The mixture A₅B₃C₂ in a three-dimensional trap, with Gaussian forces

Five bosons A of mass 4, three bosons B of mass 4 and two bosons C of mass 1 move in ℝ³, each with p²/2m + ½mx² (ħ = ω = 1). A pair at distance r has V = −0.4 exp(−r²/4) for AA, V = 0.8 exp(−r²/4) for AB, V = −0.2 exp(−r²/4) for AC, V = 0.2 exp(−r²/4) for BB, V = −0.4 exp(−r²/4) for BC and V = −0.2 exp(−r²/4) for CC. E is the ground-state energy.

Bounds, including those on the pairs' levels, are rounded outwards (lower ones down, upper ones up). The gap and percentages come from the printed numbers.

The total mass is 20 + 12 + 2 = 34. Post's identity makes H − 3/2 a sum of pair terms ½wp² + ½kr² + V, with k = mm′/34 and w = (m + m′)²/(34mm′). Bazley's projection certifies their levels.
pair | number | k | w | √(wk) | first order | level ≥
AA | 10 | 8/17 | 2/17 | 0.23529 | 0.3529 − 0.3352 | 0.0137
AB | 15 | 8/17 | 2/17 | 0.23529 | 0.3529 + 0.6704 | 0.9999
AC | 10 | 2/17 | 25/136 | 0.14706 | 0.2206 − 0.1330 | 0.0828
BB | 3 | 8/17 | 2/17 | 0.23529 | 0.3529 + 0.1676 | 0.5193
BC | 6 | 2/17 | 25/136 | 0.14706 | 0.2206 − 0.2660 | −0.0628
CC | 1 | 1/34 | 2/17 | 0.05882 | 0.0882 − 0.1089 | −0.0353
So E ≥ 1.5 + 10 × 0.0137 + 15 × 0.9999 + 10 × 0.0828 + 3 × 0.5193 − 6 × 0.0628 − 0.0353 = 18.6093.

The internal kinetic energy of A₅, B₃ and C₂ can be reshared, since any normalized mix of pᵢ − P/N, pⱼ − P′/N′ and two species' relative momentum is conjugate to r, with P and P′ their total momenta. A share s from N bosons of total mass M gives like pairs w = 4s/M, and n unlike pairs √w = Σ√(s(N − 1)²/Mn) + √((M + M′)²/34MM′n). A gives 0.77 (was 10/17) to AA, 0.14 (was 6/17) to AB and 0.09 (was 1/17) to AC; B gives 0.36 (was 10/17) to AB, 0.46 (was 6/17) to BB and 0.18 (was 1/17) to BC; C gives 0.5 (was 10/17) to AC, 0.41 (was 6/17) to BC and 0.09 (was 1/17) to CC (0.83 s to optimize).
pair | w, rounded down | √(wk) | first order | level ≥
AA | 0.77 × 1/5 ≥ 0.15400 | 0.2692 | 0.4038 − 0.3273 | 0.0722
AB | [√(0.14 × 4/75) + √(0.36 × 1/45) + √(32/3825)]² ≥ 0.071459 | 0.1834 | 0.2751 + 0.6959 | 0.9492
AC | [√(0.09 × 2/25) + √(0.5 × 1/20) + √(121/3400)]² ≥ 0.18629 | 0.14804 | 0.2221 − 0.1327 | 0.0845
BB | 0.46 × 1/3 ≥ 0.15333 | 0.2686 | 0.4029 + 0.1637 | 0.5654
BC | [√(0.18 × 1/18) + √(0.41 × 1/12) + √(49/1224)]² ≥ 0.23515 | 0.1663 | 0.2495 − 0.2540 | −0.0220
CC | 0.09 × 2 ≥ 0.18000 | 0.07276 | 0.1091 − 0.0971 | −0.0016
Now E ≥ 1.5 + 10 × 0.0722 + 15 × 0.9492 + 10 × 0.0845 + 3 × 0.5654 − 6 × 0.0220 − 0.0016 = 18.8676.

From above take exp(−½Σar²), with a = 0.56 for AA, 0.31 for AB, 0.14 for AC, 0.45 for BB, 0.17 for BC and 0.048 for CC. A pair has ⟨r²⟩ = (3/2)R and ⟨exp(−r²/4)⟩ = (1 + R/4)^(−3/2), where R is its resistance in a network of conductances a. Modes within A have stiffness 5 × 0.56 + 3 × 0.31 + 2 × 0.14 = 4.01, within B have stiffness 5 × 0.31 + 3 × 0.45 + 2 × 0.17 = 3.24 and within C have stiffness 5 × 0.14 + 3 × 0.17 + 2 × 0.048 = 1.306. Energies are rounded up.
pair | R | (3/4)a(1/m + 1/m′) | (3/4)kR | ⟨V⟩ | all such pairs
AA | 2/4.01 ≈ 0.498753 | 0.21000 | 0.17604 | −0.33536 | 0.50680
AB | (4/5)/4.01 + (2/3)/3.24 + 1/5.240 ≈ 0.5961 | 0.11625 | 0.21039 | 0.64953 | 14.64255
AC | (4/5)/4.01 + (1/2)/1.306 + 1/2.2365 ≈ 1.0295 | 0.13125 | 0.09084 | −0.14185 | 0.80240
BB | 2/3.24 ≈ 0.61728 | 0.16875 | 0.21787 | 0.16127 | 1.64367
BC | (2/3)/3.24 + (1/2)/1.306 + 1/2.096 ≈ 1.0657 | 0.15938 | 0.09404 | −0.28066 | −0.16344
CC | 2/1.306 ≈ 1.5314 | 0.07200 | 0.03379 | −0.12298 | −0.01719
With the centre of mass, E ≤ 18.9148.

So 18.8676 ≤ E ≤ 18.9148. The gap 0.0472 is 0.28% of the trial state's Σ|⟨V⟩| = 16.8, and resharing closed 85% of Post's. Gaussians of the unrounded widths overshoot the reshared levels by totals of 0.0006 for AA, 0.0094 for AB, 0.0021 for AC, 0.0001 for BB, 0.0052 for BC and 0.0006 for CC, leaving 0.0292 for the trial state's extra kinetic energy and rounding. Repulsion wins, as E is above the free 15.

Changing only AB gives:
V for AB | A's share to AB | Post | reshared | upper
−0.8 exp(−r²/4) | 0.403 | −1.370 | −1.307 | −1.295
0.4 exp(−r²/4) | 0.22 | 13.857 | 13.964 | 13.987
1.6 exp(−r²/4) | 0.042 | 27.036 | 27.751 | 28.258